Anticommutators of three-fermion operators for the Hubbard model on an infinite kagome strip

The number of electrons is free. h is the hopping below for each spin, plus U(n↑ − ½)(n↓ − ½) on each site of one cell. H is the sum of h over all shifts of the site numbers by multiples of 5. Enclose the ground-state energy per cell, e₀, for
  (a) the hopping (−c₁†c₂ − 4c₁†c₃ − 3c₂†c₃ − 4c₂†c₆ − 4c₃†c₄ − 3c₃†c₅ − c₄†c₅ − 4c₅†c₉ + h.c.), with U = 8
  (b) the hopping (−2c₁†c₂ − 3c₁†c₃ − 4c₂†c₃ − 4c₂†c₆ − 3c₃†c₄ − 4c₃†c₅ − 2c₄†c₅ − 4c₅†c₉ + h.c.), with U = 16
  (c) the hopping (−2c₁†c₂ − c₁†c₃ − c₂†c₃ − 3c₂†c₆ − c₃†c₄ − c₃†c₅ − 2c₄†c₅ − 3c₅†c₉ + h.c.), with U = 32
  (d) the hopping (−3c₁†c₂ − 4c₁†c₃ − 2c₂†c₃ − 2c₂†c₆ − 4c₃†c₄ − 2c₃†c₅ − 3c₄†c₅ − 2c₅†c₉ + h.c.), with U = 8

Bounds are rounded outwards (lower ones down, upper ones up). Percentages come from the rounded numbers as printed.

(a) For the annihilator χ of one site and spin, let ζ = 2n − 1 for the opposite spin there. Let η be (U/8)ζχ plus each neighbour's annihilator times a share of that bond's hopping. Then η†η + ηη† is the number r², the sum of the squared coefficients. With A = rχ + η and B = rχ − η, A†A + BB† = 2r(r + K), where K is the site's shares of the bonds plus half its interaction. So K ≥ −r. Take, for one translate of each site,
  at c₆, η = ζc₆ − (5/2)c₂ − (1/2)c₇ − (3/2)c₈, r² = 1 + 25/4 + 1/4 + 9/4 = 39/4
  at c₂, η = ζc₂ − (1/2)c₁ − c₃ − (3/2)c₆, r² = 1 + 1/4 + 1 + 9/4 = 9/2
  at c₃, η = ζc₃ − (5/2)c₁ − 2c₂ − (5/2)c₄ − 2c₅, r² = 1 + 25/4 + 4 + 25/4 + 4 = 43/2
  at c₉, η = ζc₉ − (5/2)c₅ − (3/2)c₈ − (1/2)c₁₀, r² = 1 + 25/4 + 9/4 + 1/4 = 39/4
  at c₅, η = ζc₅ − c₃ − (1/2)c₄ − (3/2)c₉, r² = 1 + 1 + 1/4 + 9/4 = 9/2
Each bond's two shares add up to its hopping, so H is the sum of the K over sites and spins, and e₀ ≥ −2(√39/2 + 3√2/2 + √86/2 + √39/2 + 3√2/2) = −6√2 − 2√39 − √86 ≥ −30.2489.

For an upper bound, use a product of dimers, between which hopping has mean 0. A dimer with hopping t and repulsions U and U′ has the ground-state energy −√(4t² + (U + U′)²/16), and a lone electron has −U/4. Take the dimers 2–3, 5–9, 6–8, 7–11 and 10–14, repeated every ten sites. Averaging over two cells, e₀ ≤ (−√(36 + 16) − √(64 + 16) − √(64 + 16) − √(64 + 16) − √(64 + 16))/2 = −8√5 − √13 ≤ −21.4940.

Hence −30.2489 ≤ e₀ ≤ −21.4940, a gap of 76% of the trial energy's depth below the level of separate atoms (at −10).

(b) Take, for one translate of each site,
  at c₆, η = 2ζc₆ − 2c₂ − c₇ − c₈, r² = 4 + 4 + 1 + 1 = 10
  at c₂, η = 2ζc₂ − c₁ − 2c₃ − 2c₆, r² = 4 + 1 + 4 + 4 = 13
  at c₃, η = 2ζc₃ − 2c₁ − 2c₂ − 2c₄ − 2c₅, r² = 4 + 4 + 4 + 4 + 4 = 20
  at c₉, η = 2ζc₉ − 2c₅ − c₈ − c₁₀, r² = 4 + 4 + 1 + 1 = 10
  at c₅, η = 2ζc₅ − 2c₃ − c₄ − 2c₉, r² = 4 + 4 + 1 + 4 = 13
So e₀ ≥ −2(√10 + √13 + 2√5 + √10 + √13) = −4√5 − 4√10 − 4√13 ≥ −36.0156.

Take the dimers 1–3, 2–6, 5–9, 7–8 and 10–14, repeated every ten sites. Averaging over two cells, e₀ ≤ (−√(36 + 64) − √(64 + 64) − √(64 + 64) − √(64 + 64) − √(64 + 64))/2 = −5 − 16√2 ≤ −27.6274.

Hence −36.0156 ≤ e₀ ≤ −27.6274, a gap of 110% of the trial energy's depth below the level of separate atoms (at −20).

(c) Take, for one translate of each site,
  at c₆, η = 4ζc₆ − (3/2)c₂ − c₇ − (1/2)c₈, r² = 16 + 9/4 + 1 + 1/4 = 39/2
  at c₂, η = 4ζc₂ − c₁ − (1/2)c₃ − (3/2)c₆, r² = 16 + 1 + 1/4 + 9/4 = 39/2
  at c₃, η = 4ζc₃ − (1/2)c₁ − (1/2)c₂ − (1/2)c₄ − (1/2)c₅, r² = 16 + 1/4 + 1/4 + 1/4 + 1/4 = 17
  at c₉, η = 4ζc₉ − (3/2)c₅ − (1/2)c₈ − c₁₀, r² = 16 + 9/4 + 1/4 + 1 = 39/2
  at c₅, η = 4ζc₅ − (1/2)c₃ − c₄ − (3/2)c₉, r² = 16 + 1/4 + 1 + 9/4 = 39/2
So e₀ ≥ −2(√78/2 + √78/2 + √17 + √78/2 + √78/2) = −2√17 − 4√78 ≥ −43.5733.

Take the dimers 2–6 and 5–9 in every cell, and one electron on each remaining site. Then e₀ ≤ −√(36 + 256) − √(36 + 256) − 8 = −8 − 4√73 ≤ −42.1760.

Hence −43.5733 ≤ e₀ ≤ −42.1760, a gap of 64% of the trial energy's depth below the level of separate atoms (at −40).

(d) Take, for one translate of each site,
  at c₆, η = ζc₆ − (3/2)c₂ − 2c₇ − 2c₈, r² = 1 + 9/4 + 4 + 4 = 45/4
  at c₂, η = ζc₂ − c₁ − (1/2)c₃ − (1/2)c₆, r² = 1 + 1 + 1/4 + 1/4 = 5/2
  at c₃, η = ζc₃ − 2c₁ − (3/2)c₂ − 2c₄ − (3/2)c₅, r² = 1 + 4 + 9/4 + 4 + 9/4 = 27/2
  at c₉, η = ζc₉ − (3/2)c₅ − 2c₈ − 2c₁₀, r² = 1 + 9/4 + 4 + 4 = 45/4
  at c₅, η = ζc₅ − (1/2)c₃ − c₄ − (1/2)c₉, r² = 1 + 1/4 + 1 + 1/4 = 5/2
So e₀ ≥ −2(3√5/2 + √10/2 + 3√6/2 + 3√5/2 + √10/2) = −6√5 − 3√6 − 2√10 ≥ −27.0895.

Take the dimers 1–2 and 3–4 in every cell, and one electron on each remaining site. Then e₀ ≤ −√(36 + 16) − √(64 + 16) − 2 = −2 − 4√5 − 2√13 ≤ −18.1553.

Hence −27.0895 ≤ e₀ ≤ −18.1553, a gap of 110% of the trial energy's depth below the level of separate atoms (at −10).